A local energy with a node for a quadratic-plus-quartic potential in two dimensions

(a) A particle in two dimensions has H = −∇² + V with V = r⁴/4 + r² (ħ²/2m = 1). E₀ < E₁ < … are its levels among radial states. Bound the excited level E₁.
(b) E₀ < E₁ < … are its levels with angular momentum ℓ = 2. The rest is as in (a).
(c) E₀ < E₁ < … are its levels with angular momentum ℓ = 3. The rest is as in (a).

Bounds are rounded outwards (lower ones down, upper ones up). Gaps and percentages come from the rounded numbers as printed.

(a) Here ∇²ψ = ψ″ + ψ′/r, with weight r.

Let ξ = P exp(−∫W dr) have one node. States that vanish at ξ's node form a subspace of codimension one, on which Barta's argument works on each side, so E₁ ≥ inf U with U = Hξ/ξ = V + div W − W² + (2WP′ − ∇²P)/P and div W = W′ + W/r. W is chosen to cancel the pole, and primes mean d/dr.

Take P = r² − 2/3 and W = 3r/2. Then
  2WP′ − ∇²P = 6r² − 4 = 6(r² − 2/3)
  V + div W − W² = r⁴/4 − 5r²/4 + 3
  U = r⁴/4 − 5r²/4 + 9
  U − 119/16 = r⁴/4 − 5r²/4 + 25/16 = (1/4)(r² − 5/2)² ≥ 0
so E₁ ≥ 119/16 > 7.437.

Upper bound. The eigenvalues of H on any two-dimensional subspace, its Ritz values, lie above E₀ and E₁ in turn. Take φ = e^(−3r²/4) and the orthogonal χ = (r² − 2/3)φ. Matrix elements are taken as (g, Hh) = ∫(g′h′ + Vgh). Averaging over the normalized φ², ⟨rⁿ⁺²⟩/⟨rⁿ⟩ = (n + 2)/3, so ⟨r²⟩ = 2/3, ⟨r⁴⟩ = 8/9, ⟨r⁶⟩ = 16/9 and ⟨r⁸⟩ = 128/27. Then
  (φ, Hφ) = ⟨r⁴/4 + 13r²/4⟩ = 2/9 + 13/6 = 43/18
  (φ, Hχ) = ⟨r⁶/4 + 37r⁴/12 − 31r²/6⟩ = 4/9 + 74/27 − 31/9 = −7/27
  (χ, Hχ) = ⟨r⁸/4 + 35r⁶/12 − 92r⁴/9 + 85r²/9⟩ = 32/27 + 140/27 − 736/81 + 170/27 = 290/81
  ‖χ‖² = ⟨r⁴ − 4r²/3 + 4/9⟩ = 8/9 − 8/9 + 4/9 = 4/9
The Ritz values solve (E − 43/18)(E − 145/18) = 49/324, so E₀ ≤ 47/9 − √((17/6)² + 49/324) = 47/9 − 5√106/18 < 2.363 and E₁ ≤ 47/9 + √((17/6)² + 49/324) = 47/9 + 5√106/18 < 8.083.

So 7.437 ≤ E₁ ≤ 8.083, a gap of 11% of the spacing E₁ − E₀ (5.69). Numerically (uncertified) E₁ ≈ 8.0519. On the same scale the lower bound misses it by 11%, and the upper by 0.55%.

(b) Writing ψ = r²e^(2iθ)f(r) makes f a radial function in 6 dimensions, with ∇²f = f″ + 5f′/r and weight r⁵.

States that vanish at ξ's node form a subspace of codimension one, on which Barta's argument works on each side, so E₁ ≥ inf U with U = Hξ/ξ = V + div W − W² + (2WP′ − ∇²P)/P and div W = W′ + 5W/r.

Take P = r² − 2 and W = 3r/2. Then
  2WP′ − ∇²P = 6r² − 12 = 6(r² − 2)
  V + div W − W² = r⁴/4 − 5r²/4 + 9
  U = r⁴/4 − 5r²/4 + 15
  U − 215/16 = r⁴/4 − 5r²/4 + 25/16 = (1/4)(r² − 5/2)² ≥ 0
so E₁ ≥ 215/16 > 13.43.

Upper bound. Take φ = r^(1/6) e^(−5r²/6) and the orthogonal χ = (r² − 19/10)φ. Averaging over the normalized φ², ⟨rⁿ⁺²⟩/⟨rⁿ⟩ = (3n + 19)/10, so ⟨1/r²⟩ = 10/13, ⟨r²⟩ = 19/10, ⟨r⁴⟩ = 19/4, ⟨r⁶⟩ = 589/40 and ⟨r⁸⟩ = 21793/400. Then
  (φ, Hφ) = ⟨r⁴/4 + 34r²/9 − 5/9 + 1/(36r²)⟩ = 19/16 + 323/45 − 5/9 + 5/234 = 24433/3120
  (φ, Hχ) = ⟨r⁶/4 + 1189r⁴/360 − 166r²/15 + 17/12 − 19/(360r²)⟩ = 589/160 + 22591/1440 − 1577/75 + 17/12 − 19/468 = −731/2600
  (χ, Hχ) = ⟨r⁸/4 + 509r⁶/180 − 74431r⁴/3600 + 3311r²/100 − 152/45 + 361/(3600r²)⟩ = 21793/1600 + 299801/7200 − 1414189/14400 + 62909/1000 − 152/45 + 361/4680 = 866343/52000
  ‖χ‖² = ⟨r⁴ − 19r²/5 + 361/100⟩ = 19/4 − 361/50 + 361/100 = 57/50
The Ritz values solve (E − 24433/3120)(E − 15199/1040) = 534361/7706400, so E₀ ≤ 7003/624 − √((407/120)² + 534361/7706400) < 7.83 and E₁ ≤ 7003/624 + √((407/120)² + 534361/7706400) < 14.63.

So 13.43 ≤ E₁ ≤ 14.63, a gap of 18% of the spacing E₁ − E₀ (6.75). Numerically (uncertified) E₁ ≈ 14.566. On the same scale the lower bound misses it by 17%, and the upper by 0.95%.

(c) Writing ψ = r³e^(3iθ)f(r) makes f a radial function in 8 dimensions, with ∇²f = f″ + 7f′/r and weight r⁷.

States that vanish at ξ's node form a subspace of codimension one, on which Barta's argument works on each side, so E₁ ≥ inf U with U = Hξ/ξ = V + div W − W² + (2WP′ − ∇²P)/P and div W = W′ + 7W/r.

Take P = r² − 5/2 and W = 8r/5. Then
  2WP′ − ∇²P = 32r²/5 − 16 = (32/5)(r² − 5/2)
  V + div W − W² = r⁴/4 − 39r²/25 + 64/5
  U = r⁴/4 − 39r²/25 + 96/5
  U − 67/4 = r⁴/4 − 39r²/25 + 49/20 = (1/4)(r² − 78/25)² + 41/2500 ≥ 0
so E₁ ≥ 67/4 = 16.75.

Upper bound. Take φ = r^(2/3) e^(−r²) and the orthogonal χ = (r² − 7/3)φ. Averaging over the normalized φ², ⟨rⁿ⁺²⟩/⟨rⁿ⟩ = (3n + 28)/12, so ⟨1/r²⟩ = 6/11, ⟨r²⟩ = 7/3, ⟨r⁴⟩ = 119/18, ⟨r⁶⟩ = 595/27 and ⟨r⁸⟩ = 13685/162. Then
  (φ, Hφ) = ⟨r⁴/4 + 5r² − 8/3 + 4/(9r²)⟩ = 119/72 + 35/3 − 8/3 + 8/33 = 8629/792
  (φ, Hχ) = ⟨r⁶/4 + 53r⁴/12 − 55r²/3 + 8 − 28/(27r²)⟩ = 595/108 + 6307/216 − 385/9 + 8 − 56/99 = −503/792
  (χ, Hχ) = ⟨r⁸/4 + 23r⁶/6 − 1175r⁴/36 + 589r²/9 − 616/27 + 196/(81r²)⟩ = 13685/648 + 13685/162 − 139825/648 + 4123/27 − 616/27 + 392/297 = 6244/297
  ‖χ‖² = ⟨r⁴ − 14r²/3 + 49/9⟩ = 119/18 − 98/9 + 49/9 = 7/6
The Ritz values solve (E − 8629/792)(E − 1784/99) = 253009/731808, so E₀ ≤ 22901/1584 − √((57/16)² + 253009/731808) < 10.85 and E₁ ≤ 22901/1584 + √((57/16)² + 253009/731808) < 18.07.

So 16.75 ≤ E₁ ≤ 18.07, a gap of 18% of the spacing E₁ − E₀ (7.18). Numerically (uncertified) E₁ ≈ 18.005. On the same scale the lower bound misses it by 17%, and the upper by 0.91%.